Borromean windows of AAABC and its parts, in hollow wells

Particles move in the three-dimensional continuum at zero total momentum, with H = Σkᵢpᵢ² + gΣxᵢⱼ v(rᵢⱼ), p = −i∇ and v(r) = −r exp(−r). Here k = ħ²/2m is 1 for A, 1/5 for B and 1/3 for C, and x is 0.83 for AA, 1 for AB, 0.78 for AC and 0.36 for BC. Like particles are bosons. For AAA, AAB, AAC, ABC, AAAB, AAAC, AABC and AAABC, numbered as written, bound the critical g above which H has negative spectrum. Which can be bound while none of their parts is?

Bounds are rounded outwards (lower ones down, upper ones up), which can only narrow a proved window. The table's ratios come from the printed bounds, and are also rounded outwards.

Counting nodes at zero energy shows that p² + gv first binds at g₀ ∈ [0.67668, 0.67669]. So a pair binds at g₀(kᵢ + kⱼ)/x, which is in [1.6305, 1.6306] for AA, [0.8120, 0.8121] for AB, [1.1567, 1.1568] for AC and [1.0024, 1.0026] for BC.
If the kinetic energy T is at least Σaᵢⱼpᵢⱼ², with each pᵢⱼ conjugate to rᵢⱼ, then H ≥ 0 for g ≤ g₀ min(a/x). The naive shares (kᵢ + kⱼ)/(number of bodies − 1) drop each pair's overall motion, and Hall and Post's (kᵢ + kⱼ)(mᵢ + mⱼ)/Σm do not. Better still, take a simplex with squared edges Dᵢⱼ, put (Dⱼₗ − Dᵢₗ)/2Dᵢⱼ of each spectator's pₗ into pᵢⱼ, match T whenever pᵢ = −pⱼ and the rest vanish, and tune D until a is nearly proportional to x. Shares and their equations are exact rationals, used unrounded, and decimals of a/x are rounded down. In the other direction, a trial state has negative energy above g = ⟨T⟩/⟨−Σxv⟩.

AAA. For AA, the naive a/x = 1.204 gives 0.8147, and Hall and Post's 1.606 gives 1.0867. A Gaussian with ⟨r²⟩ ≈ 32.5 has ⟨T⟩ ≤ 0.2773 and ⟨Σxv⟩ ≤ −0.1731, so its energy is negative from g = 1.6020.

AAB. For AA and AB, the naive a/x = (1.204, 3/5) gives 0.4060, and Hall and Post's (0.6884, 36/35) gives 0.4658. Edges D₁₂ = 19 and D₁₃ = 12 give p₁₂ = (p₁ − p₂)/2 and p₁₃ = (p₁ − p₃)/2 − (7/24)p₂. Matching needs
a₁₂ + 1.2535 a₁₃ ≈ 2
(1/4) a₁₂ + 1.0434 a₁₃ ≈ 1.2
so T ≈ 0.7981 p₁₂² + 0.9589 (p₁₃² + p₂₃²). Now a/x ≥ (0.9615, 0.9588), and nothing binds up to 0.6488. A Gaussian with ⟨r²⟩ ≈ (46.3, 29.8) has ⟨T⟩ ≤ 0.1839 and ⟨Σxv⟩ ≤ −0.1912, so its energy is negative from g = 0.9619.

AAC. For AA and AC, the naive a/x = (1.204, 0.8547) gives 0.5783, and Hall and Post's (0.9638, 1.367) gives 0.6521. Edges D₁₂ = 32 and D₁₃ = 23 give p₁₂ = (p₁ − p₂)/2 and p₁₃ = (p₁ − p₃)/2 − (9/46)p₂. Matching needs
a₁₂ + (512/529) a₁₃ = 2
(1/4) a₁₂ + (578/529) a₁₃ = 4/3
so T = (142/135) p₁₂² + (529/540) (p₁₃² + p₂₃²). Now a/x ≥ (1.267, 1.255), and nothing binds up to 0.8492. A Gaussian with ⟨r²⟩ ≈ (40.7, 29.9) has ⟨T⟩ ≤ 0.2059 and ⟨Σxv⟩ ≤ −0.1635, so its energy is negative from g = 1.2594.

ABC. For AB, AC and BC, the naive a/x = (3/5, 0.8547, 20/27) gives 0.4060, and Hall and Post's (4/5, 0.7597, 1.316) gives 0.5140. Edges D₁₂ = 62, D₁₃ = 77 and D₂₃ = 50 give p₁₂ = (p₁ − p₂)/2 − (27/124)p₃, p₁₃ = (p₁ − p₃)/2 − (6/77)p₂ and p₂₃ = (p₂ − p₃)/2 + (3/20)p₁. Matching needs
a₁₂ + 0.3340 a₁₃ + 0.1225 a₂₃ ≈ 1.2
0.5152 a₁₂ + a₁₃ + 0.4225 a₂₃ ≈ 1.333
0.0797 a₁₂ + 0.1781 a₁₃ + a₂₃ ≈ 0.5333
so T ≈ 0.9190 p₁₂² + 0.7197 p₁₃² + 0.3319 p₂₃². Now a/x ≥ (0.9189, 0.9226, 0.9219), and nothing binds up to 0.6218. A Gaussian with ⟨r²⟩ ≈ (31.7, 39.2, 26.4) has ⟨T⟩ ≤ 0.1349 and ⟨Σxv⟩ ≤ −0.1464, so its energy is negative from g = 0.9215.

AAAB. For AA and AB, the naive a/x = (0.8032, 2/5) gives 0.2706, and Hall and Post's (0.6024, 9/10) gives 0.4076. Edges D₁₂ = 46 and D₁₄ = 29 give p₁₂ = (p₁ − p₂)/2 and p₁₄ = (p₁ − p₄)/2 − (17/58)(p₂ + p₃). Matching needs
(3/2) a₁₂ + 1.2580 a₁₄ ≈ 2
(1/2) a₁₂ + 1.0856 a₁₄ ≈ 1.2
so T ≈ 0.6620 (p₁₂² + p₁₃² + p₂₃²) + 0.8005 (p₁₄² + p₂₄² + p₃₄²). Now a/x ≥ (0.7975, 0.8004), and nothing binds up to 0.5396. A Gaussian with ⟨r²⟩ ≈ (43.6, 28.0) has ⟨T⟩ ≤ 0.2953 and ⟨Σxv⟩ ≤ −0.3679, so its energy is negative from g = 0.8027.

AAAC. For AA and AC, the naive a/x = (0.8032, 0.5698) gives 0.3855, and Hall and Post's (0.8032, 1.139) gives 0.5435. Edges D₁₂ = 46 and D₁₄ = 33 give p₁₂ = (p₁ − p₂)/2 and p₁₄ = (p₁ − p₄)/2 − (13/66)(p₂ + p₃). Matching needs
(3/2) a₁₂ + 0.9715 a₁₄ ≈ 2
(1/2) a₁₂ + 1.1837 a₁₄ ≈ 1.333
so T ≈ 0.8311 (p₁₂² + p₁₃² + p₂₃²) + 0.7754 (p₁₄² + p₂₄² + p₃₄²). Now a/x ≥ (1.001, 0.9940), and nothing binds up to 0.6726. A Gaussian with ⟨r²⟩ ≈ (38.8, 28.4) has ⟨T⟩ ≤ 0.3288 and ⟨Σxv⟩ ≤ −0.3295, so its energy is negative from g = 0.9979.

AABC. For AA, AB, AC and BC, the naive a/x = (0.8032, 2/5, 0.5698, 0.4938) gives 0.2706, and Hall and Post's (0.4819, 18/25, 0.6837, 32/27) gives 0.3260. Edges D₁₂ = 133, D₁₃ = 86, D₁₄ = 103 and D₃₄ = 61 give p₁₂ = (p₁ − p₂)/2, p₁₃ = (p₁ − p₃)/2 − (47/172)p₂ − (21/86)p₄, p₁₄ = (p₁ − p₄)/2 − (15/103)p₂ − (25/206)p₃ and p₃₄ = (p₃ − p₄)/2 + (17/122)(p₁ + p₂). Matching needs
a₁₂ + 1.1958 a₁₃ + 0.8337 a₁₄ ≈ 2
(1/4) a₁₂ + 1.0514 a₁₃ + 0.3867 a₁₄ + 0.1301 a₃₄ ≈ 1.2
(1/4) a₁₂ + 0.5547 a₁₃ + 1.1256 a₁₄ + 0.4088 a₃₄ ≈ 1.333
0.1309 a₁₃ + 0.2867 a₁₄ + a₃₄ ≈ 0.5333
so T ≈ 0.6236 p₁₂² + 0.7462 (p₁₃² + p₂₃²) + 0.5806 (p₁₄² + p₂₄²) + 0.2692 p₃₄². Now a/x ≥ (0.7513, 0.7462, 0.7443, 0.7477), and nothing binds up to 0.5036. A Gaussian with ⟨r²⟩ ≈ (45.9, 30.3, 36.2, 22.6) has ⟨T⟩ ≤ 0.2404 and ⟨Σxv⟩ ≤ −0.3212, so its energy is negative from g = 0.7485.

AAABC. For AA, AB, AC and BC, the naive a/x = (0.6024, 3/10, 0.4273, 10/27) gives 0.2030, and Hall and Post's (0.4381, 0.6545, 0.6216, 1.077) gives 0.2964. Edges D₁₂ = 148, D₁₄ = 95, D₁₅ = 112 and D₄₅ = 63 give p₁₂ = (p₁ − p₂)/2, p₁₄ = (p₁ − p₄)/2 − (53/190)(p₂ + p₃) − (49/190)p₅, p₁₅ = (p₁ − p₅)/2 − (9/56)(p₂ + p₃) − (1/7)p₄ and p₄₅ = (p₄ − p₅)/2 + (17/126)(p₁ + p₂ + p₃). Matching needs
(3/2) a₁₂ + 1.2135 a₁₄ + 0.8731 a₁₅ ≈ 2
(1/2) a₁₂ + 1.0977 a₁₄ + 0.4139 a₁₅ + 0.1333 a₄₅ ≈ 1.2
(1/2) a₁₂ + 0.5753 a₁₄ + 1.2302 a₁₅ + 0.4031 a₄₅ ≈ 1.333
0.1758 a₁₄ + 0.3827 a₁₅ + a₄₅ ≈ 0.5333
so T ≈ 0.5302 (p₁₂² + p₁₃² + p₂₃²) + 0.6371 (p₁₄² + p₂₄² + p₃₄²) + 0.4943 (p₁₅² + p₂₅² + p₃₅²) + 0.2321 p₄₅². Now a/x ≥ (0.6387, 0.6370, 0.6337, 0.6448), and nothing binds up to 0.4288. A Gaussian with ⟨r²⟩ ≈ (44.3, 29.0, 34.2, 20.5) has ⟨T⟩ ≤ 0.3522 and ⟨Σxv⟩ ≤ −0.5507, so its energy is negative from g = 0.6396.

Sums of correlated Gaussians (their number and time in brackets) give upper bounds. The last column is the critical g relative to the g at which one of the cluster's pairs first binds, so it is at most 1.
cluster | critical g ≥ | ≤, small basis | ≤, large basis | ratio
AAA | 1.0867 | 1.2991 (8, 0.2 s) | 1.2977 (32, 3.5 s) | [0.666, 0.796]
AAB | 0.6488 | 0.7627 (8, 0.1 s) | 0.7581 (32, 1.1 s) | [0.798, 0.934]
AAC | 0.8492 | 1.0169 (8, 0.1 s) | 1.0118 (32, 0.9 s) | [0.734, 0.875]
ABC | 0.6218 | 0.7519 (8, 0.08 s) | 0.7409 (32, 0.6 s) | [0.765, 0.913]
AAAB | 0.5396 | 0.6802 (6, 0.2 s) | 0.6751 (28, 4.7 s) | [0.664, 0.832]
AAAC | 0.6726 | 0.8582 (6, 0.2 s) | 0.8528 (28, 5.5 s) | [0.581, 0.738]
AABC | 0.5036 | 0.6402 (10, 0.3 s) | 0.6354 (48, 5.0 s) | [0.620, 0.783]
AAABC | 0.4288 | 0.5644 (6, 0.4 s) | 0.5590 (28, 10 s) | [0.528, 0.689]
AAA is bound with no bound part for 1.2977 < g ≤ 1.6305. AAB is bound with no bound part for 0.7581 < g ≤ 0.8120. AAC is bound with no bound part for 1.0118 < g ≤ 1.1567. ABC is bound with no bound part for 0.7409 < g ≤ 0.8120. AAAB has negative spectrum before any pair does, but AAB is only excluded up to 0.6488, so which of them binds first is undecided. AAAC has negative spectrum before any pair does, but AAC is only excluded up to 0.8492, so which of them binds first is undecided. AABC has negative spectrum before any pair does, but ABC is only excluded up to 0.6218, so which of them binds first is undecided. AAABC has negative spectrum before any pair does, but AABC is only excluded up to 0.5036, so which of them binds first is undecided.